Temple's bound by hand for the lowest S level of (K⁻, μ⁻, ¹²C)

Particle 1 is a kaon of mass 4.672, 2 is a muon of mass 1, and 3 is a ¹²C nucleus of mass 105.8, idealized as nonrelativistic point charges in continuous space. With ħ, e and the muon's mass set to 1,
H = p₁²/9.344 + p₂²/2 + p₃²/211.6 − 6/r₁ − 6/r₂ + 1/r₁₂,
where r₁ and r₂ are measured from particle 3 and p₃ = −p₁ − p₂.
The S sector has L = 0 and even parity. Its continuum starts at E∞ = −80.53947425…, the 1s energy of (K⁻, ¹²C), whose reduced mass is about 4.474. Enclose its lowest level E₁ with a single exponential, relative to the binding energy B = E∞ − E₁.

Bounds are rounded outwards (lower ones down, upper ones up). Gaps and the final percentages come from the printed numbers.

Removing the recoil. Particle 3's kinetic energy and a share of particle 1's attraction form a hydrogenic problem, so p₃²/211.6 − 0.254/r₁ ≥ −105.8 × 0.254²/2. That leaves an atom with a fixed centre:
H ≥ H′ = p₁²/9.344 + p₂²/2 − 5.746/r₁ − 6/r₂ + 1/r₁₂ − 3.41289…

The next level. Removing the positive term 1/r₁₂ lowers the first levels to −98.539… (1s1s) and −85.039… (1s2s), so, rounding down, E₂ ≥ −85.04. With no level in between, (H − E₁)(H + 85.04) ≥ 0, which is Temple's E₁ ≥ ⟨H⟩ − σ²/(−85.04 − ⟨H⟩) for a state with ⟨H⟩ < −85.04 and variance σ².

An uncorrelated function. Take φ = exp(−26.8r₁ − 5.4r₂), with θᵢ the angle at particle i:
Hφ/φ ≈ −94.978574 − 0.01039050/r₁ − 0.5489603/r₂ + 1/r₁₂ − 1.367864 cos θ₃.
Here ⟨1/r₁⟩ = 26.8, ⟨1/r₂⟩ = 5.4, ⟨1/r₁₂⟩ ≈ 5.121730 and ⟨cos θ₃⟩ = 0, so ⟨H⟩ ≈ −94.978574 − 0.278465 − 2.964386 + 5.121730 = −93.099695, which rounds up to −93.0996. Also ⟨1/r₁₂²⟩ ≈ 48.75131, ⟨1/r₁²⟩ = 1436.48, ⟨1/(r₁r₁₂)⟩ ≈ 140.6499, ⟨1/r₂²⟩ = 58.32, ⟨1/(r₂r₁₂)⟩ ≈ 44.46953, ⟨cos² θ₃⟩ = 1/3 and ⟨cos θ₃/r₁₂⟩ ≈ 0.6273205. The covariances of 1/r₁, 1/r₂, 1/r₁₂ and cos θ₃ are
[718.24, 0, 3.3875, 0; 0, 29.160, 16.812, 0; 3.3875, 16.812, 22.519, 0.62732; 0, 0, 0.62732, 0.33333].
Weighted by the coefficients in Hφ/φ, the diagonal gives 0.0775 + 8.7876 + 22.5190 + 0.6237 and the cross terms −20.2448, so σ² ≈ 11.763. Subtracting 11.763/8.0596 gives −94.560 ≤ E₁ ≤ −93.0996.

A correlated function. Take φ = exp(−26.8r₁ − 5.6r₂ + 0.4r₁₂):
Hφ/φ ≈ −96.1861 − 0.010391/r₁ − 0.34707/r₂ + 0.51438/r₁₂ + (335/146) cos θ₁ + 2.24 cos θ₂ − 1.4185 cos θ₃.
Here ⟨1/r₁⟩ ≈ 26.720, ⟨1/r₂⟩ ≈ 5.2194, ⟨1/r₁₂⟩ ≈ 4.9278, ⟨cos θ₁⟩ = 16933/85177, ⟨cos θ₂⟩ ≈ 0.95139 and ⟨cos θ₃⟩ ≈ −0.014200, so ⟨H⟩ ≈ −96.1861 − 0.2776 − 1.8115 + 2.5348 + 0.4561 + 2.1311 + 0.0201 = −93.1331, which rounds up to −93.133. The covariances of 1/r₁, 1/r₂, 1/r₁₂, cos θ₁, cos θ₂ and cos θ₃ are
[715.3, −0.2367, 3.314, −1.704, 0.5918, 0.1217; −0.2367, 27.55, 15.86, 0.5918, −0.3822, 0.005704; 3.314, 15.86, 20.72, −0.06650, −0.3182, 0.5918; −1.704, 0.5918, −0.06650, 0.3224, −0.01187, −0.3043; 0.5918, −0.3822, −0.3182, −0.01187, 0.01811, −0.01426; 0.1217, 0.005704, 0.5918, −0.3043, −0.01426, 0.3327].
Weighted by the coefficients in Hφ/φ, the diagonal gives 0.08 + 3.32 + 5.48 + 1.70 + 0.09 + 0.67 and the cross terms −5.79, so σ² ≈ 5.55. Subtracting 5.55/8.093 gives −93.819 ≤ E₁ ≤ −93.133.

For scale, a separate calculation with 111 Hylleraas terms gives −93.16639 ≤ E₁ ≤ −93.16616, whose upper end gives B ≈ 12.6. These are several choices of exp(−αr₁ − βr₂ + γr₁₂), some tuned on a coarse grid:
choice | α, β, γ | E₁ ≤ | σ² | E₁ ≥ | gap/B
hydrogenic | 26.8464…, 5.9438…, 0 | −92.782 | 25.0 | −96.02 | 0.26
tuned for ⟨H⟩ at γ = 0 | 26.8, 5, 0 | −93.1488 | 13.085 | −94.763 | 0.13
tuned for Temple at γ = 0 | 26.8, 5.4, 0 | −93.0996 | 11.763 | −94.560 | 0.12
tuned for ⟨H⟩ | 26.8, 5.2, 0.15 | −93.1539 | 8.76 | −94.234 | 0.086
tuned for Temple | 26.8, 5.6, 0.4 | −93.133 | 5.55 | −93.819 | 0.054
exact cusps | 26.8464…, 5.9438…, 0.8236… | −93.0765 | 12.3645 | −94.616 | 0.12

One more term, ψ = (1 + t f) exp(−26.8r₁ − 5.6r₂ + 0.4r₁₂), with t chosen for the lower bound:
f | t | E₁ ≤ | σ² | E₁ ≥ | gap/B
r₁₂² | −0.4 | −93.073 | 4.63 | −93.650 | 0.046
r₁r₂ cos θ₃ | 1.2 | −93.151 | 3.003 | −93.522 | 0.029
(r₁ − r₂)² | 0.13 | −93.1407 | 5.24 | −93.788 | 0.051
r₂² | 0.54 | −93.124 | 5.275 | −93.777 | 0.052
The table leaves out f = r₁₂, r₁r₂, r₁, r₂ and (r₁₂ − r₂), each of which removes under 3% of the lower bound's error. For f = r₁r₂ cos θ₃, in Lehmann's form, E₁ ≥ −85.04 + ‖(H + 85.04)ψ‖²/⟨ψ|H + 85.04|ψ⟩ ≈ −85.04 − (71.04 − 3.663t + 1.470t²)/(8.093 + 0.02776t − 0.01322t²), which at t = 1.2 is at least −93.522.

Measured from −93.16616, that function's upper bound is 0.12% of B higher and its lower bound 2.8% lower, against 43% without repulsion.